Ground-state bootstrap of a double well coupled to three harmonic modes

On the whole of ℝ⁴, with ħ = 1, H = ½(p_x² + p_y² + p_z² + p_w²) + V and
  V = 0.25(x² − 1)² + 0.5(y − x²/4)² + 2(z − y)² + 0.5(w − z)².
Bound the ground energy E₀ on both sides.

Bounds, including derived ones, are rounded outwards (lower ones down, upper ones up). Widths, growth factors and percentages come from the printed numbers, and keep two significant digits.

Expanded, V = 0.28125x⁴ − 0.25x²y − 0.5x² + 2.5y² − 4yz + 2.5z² − zw + 0.5w² + 0.25. The ground state is invariant under x → −x. The partial derivatives of V are
  V_x = 1.125x³ − 0.5xy − x
  V_y = −0.25x² + 5y − 4z
  V_z = −4y + 5z − w
  V_w = −z + w
Stationarity, ⟨[H, O]⟩ = 0, gives
  O = xp_x: ⟨p_x²⟩ = 1.125⟨x⁴⟩ − 0.5⟨x²y⟩ − ⟨x²⟩
  O = yp_y: ⟨p_y²⟩ = −0.25⟨x²y⟩ + 5⟨y²⟩ − 4⟨yz⟩
  O = zp_z: ⟨p_z²⟩ = −4⟨yz⟩ + 5⟨z²⟩ − ⟨zw⟩
  O = wp_w: ⟨p_w²⟩ = −⟨zw⟩ + ⟨w²⟩
  O = p_y: −0.25⟨x²⟩ + 5⟨y⟩ − 4⟨z⟩ = 0
  O = p_z: −4⟨y⟩ + 5⟨z⟩ − ⟨w⟩ = 0
So E₀ = ⟨ε⟩, with ε = 0.84375x⁴ − 0.625x²y − x² + 5y² − 8yz + 5z² − 2zw + w² + 0.25.

Every state has ⟨O†O⟩ ≥ 0, and the ground state also has ⟨O†[H, O]⟩ ≥ 0, as O cannot lower its energy. For O = ∂_x + W, with a polynomial W, these are ⟨P⟩ ≥ 0 and ⟨N⟩ ≥ 0, where
  P = xV_x + W² − W_x, N = ½V_xx − 2WV_x + 0.5|∇W|², and likewise in the other variables.

From below:
  O = ∂_x + 0.42x: P₁ = 1.125x⁴ − 0.5x²y − 0.8236x² − 0.42
  O = ∂_y + 1.9y − z − 0.14w − 0.19x²: P₂ = 0.0361x⁴ − 0.972x²y + 0.38x²z + 0.0532x²w + 8.61y² − 7.8yz − 0.532yw + z² + 0.28zw + 0.0196w² − 1.9
  O = ∂_z − y + 1.9z − 0.4w − 0.12x²: P₃ = 0.0144x⁴ + 0.24x²y − 0.456x²z + 0.096x²w + y² − 7.8yz + 0.8yw + 8.61z² − 2.52zw + 0.16w² − 1.9
  O = ∂_w − 0.14y − 0.4z + 0.88w − 0.09x²: P₄ = 0.0081x⁴ + 0.0252x²y + 0.072x²z − 0.1584x²w + 0.0196y² + 0.112yz − 0.2464yw + 0.16z² − 1.704zw + 1.7744w² − 0.88
  ε − 0.5P₁ − 0.5P₂ − 0.5P₃ − 0.5P₄ = 0.25195x⁴ − 0.0216x²y + 0.002x²z + 0.0046x²w − 0.5882x² + 0.1852y² − 0.256yz − 0.0108yw + 0.115z² − 0.028zw + 0.023w² + 2.8
This equals 2.44 + vᵀGv, where the positive pivots of G's Gaussian elimination show that it is a sum of squares:
  v = (w, z, y, x², 1), G = [0.023, −0.014, −0.0054, 0.0023, 0; −0.014, 0.115, −0.128, 0.001, 0; −0.0054, −0.128, 0.1852, −0.0108, 0; 0.0023, 0.001, −0.0108, 0.25195, −0.2941; 0, 0, 0, −0.2941, 0.36], pivots ≈ 0.023, 0.11, 0.022, 0.25, 0.013
Hence E₀ ≥ 2.44.

Give weight 1 to x and weight 2 to y, z, w and each momentum. Both conditions, for all O up to a total weight, and stationarity, for products of two such O, form a semidefinite program in the moments. Its least and greatest ⟨H⟩ bound E₀, and its duals are checked exactly. The width between the bounds is relative to the zero-point energy, E₀ − min V ≈ 2.82.

constraints | free moments | lower | upper | width | seconds
⟨V⟩ with position moments only | 14 | 0 | none | — | 0.009
weight 2, without ⟨O†[H, O]⟩ ≥ 0 | 8 | 2.52 | none | — | 0.01
weight 2 (10 operators) | 8 | 2.52 | 3.03 | 0.18 | 0.03
weight 3 (18 operators) | 24 | 2.8130 | 2.897 | 0.030 | 0.05
weight 4 (54 operators) | 62 | 2.82055917 | 2.8205619 | 9.7×10⁻⁷ | 1
weight 5 (90 operators) | 172 | 2.82055949 | 2.82055951 | 7.1×10⁻⁹ | 10

Trial states give E₀ ≤ 3.16 (Hartree product) and E₀ ≤ 2.82056041 (20 oscillator states a variable). The bootstrap's upper bound passes the first at weight 2.

With constraints left out at weight 4, each bound's distance from the opposite end of the best interval, [2.82055949, 2.82055951], grows by the factor in brackets:

restriction | lower | upper
momenta appear in no product | 2.809 (×34000) | 3.02 (×83000)
no product of two momenta | 2.82011 (×1300) | 2.82101 (×190)
no O above weight 2 mixes variables | 2.8165 (×12000) | 2.846 (×11000)
no O of weight 4 acts on y | 2.820536 (×69) | 2.8218 (×510)
no O of weight 4 acts on z | 2.820540 (×57) | 2.8218 (×510)

The same constraints bound other means. The further columns are uncertified.

mean of | certified at weight 4 | a loose optimum at weight 2, without ⟨O†[H, O]⟩ ≥ 0 | Hartree product state
y | [0.16229, 0.16230] | 0.29 | 0.16
z | [0.16229, 0.16230] | 0.29 | 0.16
w | [0.16229, 0.16230] | 0.29 | 0.16
x² | [0.64918, 0.64920] | 1.18 | 0.64
y² | [0.42857, 0.42858] | 0.48 | 0.25
z² | [0.47167, 0.47168] | 0.53 | 0.25
w² | [0.71948, 0.71949] | 0.78 | 0.53
x²y² | [0.29491, 0.29492] | not fixed | 0.16
zw | [0.26858, 0.26859] | 0.32 | 0.026

The covariance of x² and y² is in [0.01667, 0.01671], so they are correlated. A Gaussian with variances 0.56, 0.22, 0.22 and 0.5, centred at (0, 0.14, 0.14, 0.14), gives E₀ ≤ 3.185, above the best upper bound by 13% of the zero-point energy. The harmonic approximation min V + ½Σω, with min V ≈ 0 and ω ≈ 0.49, 1.25, 1.54, 3.01, gives 3.145, which is provably too high.